A rotating quantum dot: 3 spin-polarized electrons with angular momentum 9 at coupling 2

In the 2D continuum and in oscillator units, 3 spin-polarized electrons have H = Σ (pᵢ² + rᵢ²)/2 + Σ 2/rᵢⱼ, with three pairs. Bound the lowest energy E with total angular momentum 9.

Final and intermediate bounds are rounded outwards (lower ones down, upper ones up), with their coefficients rounded in the safe direction. Gaps come from the printed bounds.

1. No repulsion. Angular momentum 9 takes at least 9 quanta, so E ≥ 9 + 3 = 12.

2. A tangent. 1/r is convex in r², so 1/r ≥ 3/(2d) − r²/(2d³) for any d > 0, which leaves a solvable oscillator. The sum of rᵢⱼ² is the particle number times the sum of squared distances from the centre of mass, so only the relative modes soften, to a frequency Ω. Here Ω² = 1 − 6/d³ and the constant is 9/d. The 9 quanta cost 1 each in the centre of mass and Ω < 1 otherwise, so with zero-point motion the oscillators give at least 1 + 11Ω. At and near the optimized d:
d = 3.1: Ω = √(1 − 6/3.1³) ≥ 0.8936 and E ≥ 1 + 11·0.8936 + 9/3.1 ≥ 13.7328
d = 3.45: Ω = √(1 − 6/3.45³) ≥ 0.9240 and E ≥ 1 + 11·0.9240 + 9/3.45 ≥ 13.7726
d = 4.3: Ω = √(1 − 6/4.3³) ≥ 0.9615 and E ≥ 1 + 11·0.9615 + 9/4.3 ≥ 13.6695

3. The hyperradius. With ρ² = Σ rᵢⱼ²/3, convexity bounds the repulsion by g/ρ, where g = 2·3^(3/2)/√3 = 6. States with exactly 9 quanta have densities ρʲexp(−ρ²) with j ≤ 21, so ⟨ρ⟩ ≤ Γ(23/2)/Γ(11) ≤ 3.2792, and the others lie at least 2 higher. By Bazley's projection, E ≥ 12 + min(6/3.2792, 2) ≥ 13.8297.

4. A determinant. Fill the unit oscillator's orbitals, labelled by right and left circular quanta: (2,0) (3,0) (4,0) for all spins parallel. The pair distribution follows from the form factors ⟨a|e^(ik·r)|b⟩, quoted without e^(−x/2), where x = k²/2. Each mode contributes the Laguerre polynomial Lₙ(y) on the diagonal, and the squared modulus (m!/n!)y^(n−m)[Lₘ^(n−m)(y)]² between m < n quanta, with y = x/2. The squared form factors between different orbitals are 3x/2 − 3x²/2 + x³/2 − x⁴/16 + x⁵/384 for (2,0)(3,0); 3x²/4 − x³/2 + 11x⁴/96 − x⁵/96 + x⁶/3072 for (2,0)(4,0); 2x − 3x² + 13x³/8 − 19x⁴/48 + 3x⁵/64 − x⁶/384 + x⁷/18432 for (3,0)(4,0).
The diagonal form factors sum to 3 − 9x/2 + 5x²/4 − 5x³/48 + x⁴/384, whose square is 9 − 27x + 111x²/4 − 95x³/8 + 161x⁴/64 − 109x⁵/384 + 5x⁶/288 − 5x⁷/9216 + x⁸/147456.
Exchange removes the sum of all squared moduli, 3 − 2x + 9x²/4 − 4x³/3 + 83x⁴/192 − 7x⁵/96 + 31x⁶/4608 − x⁷/3072 + x⁸/147456.
Halving the rest, Σ⟨e^(ik·rᵢⱼ)⟩ = (3 − 25x/2 + 51x²/4 − 253x³/48 + 25x⁴/24 − 27x⁵/256 + 49x⁶/9216 − x⁷/9216)e^(−x). By Fourier transformation, xʲe^(−x) adds to ⟨rˢ⟩ the Gaussian's value times (−s/2)(1 − s/2)…(j − 1 − s/2).
In Σ⟨1/rᵢⱼ⟩ the powers of x count as 1, 1/2, 3/4, 15/8, … times √(π/2), which gives (3 − 25/4 + 153/16 − 1265/128 + 875/128 − 25515/8192 + 56595/65536 − 15015/131072)·√(π/2) ≤ 1.1281.
Its centre of mass isn't in the ground state, so the determinant is kept whole, with the oscillator energy 12, half of it kinetic.

5. The upper bound. Stretching that state by t gives ⟨H⟩ ≤ 6/t² + 6t² + 2.2562/t. At t = 1.046, E ≤ 14.2056.

Result: 13.8297 ≤ E ≤ 14.2056. Relative to the trial energy's rise above step 1, 2.2056, the gaps are 19.6% (tangent) and 17.0% (hyperradius).

The single tangent and the same determinant at other couplings, with gaps relative to the upper bound's rise above 12:
Coupling 0.4: 12.36033 ≤ 1 + 11·√(1 − 1.2/3.34³) + 1.8/3.34 ≤ E ≤ 6(1.01² + 1/1.01²) + 0.45124/1.01 ≤ 12.44915, a gap of 19.8%
Coupling 1.2: 13.0723 ≤ 1 + 11·√(1 − 3.6/3.4³) + 5.4/3.4 ≤ E ≤ 6(1.03² + 1/1.03²) + 1.35372/1.03 ≤ 13.3353, a gap of 19.7%
Coupling 3: 14.6346 ≤ 1 + 11·√(1 − 9/3.5³) + 13.5/3.5 ≤ E ≤ 6(1.07² + 1/1.07²) + 3.3843/1.07 ≤ 15.2730, a gap of 19.5%
Coupling 5: 16.310 ≤ 1 + 11·√(1 − 15/3.6³) + 22.5/3.6 ≤ E ≤ 6(1.11² + 1/1.11²) + 5.6405/1.11 ≤ 17.344, a gap of 19.3%
Coupling 10: 20.271 ≤ 1 + 11·√(1 − 30/3.9³) + 45/3.9 ≤ E ≤ 6(1.2² + 1/1.2²) + 11.281/1.2 ≤ 22.208, a gap of 19.0%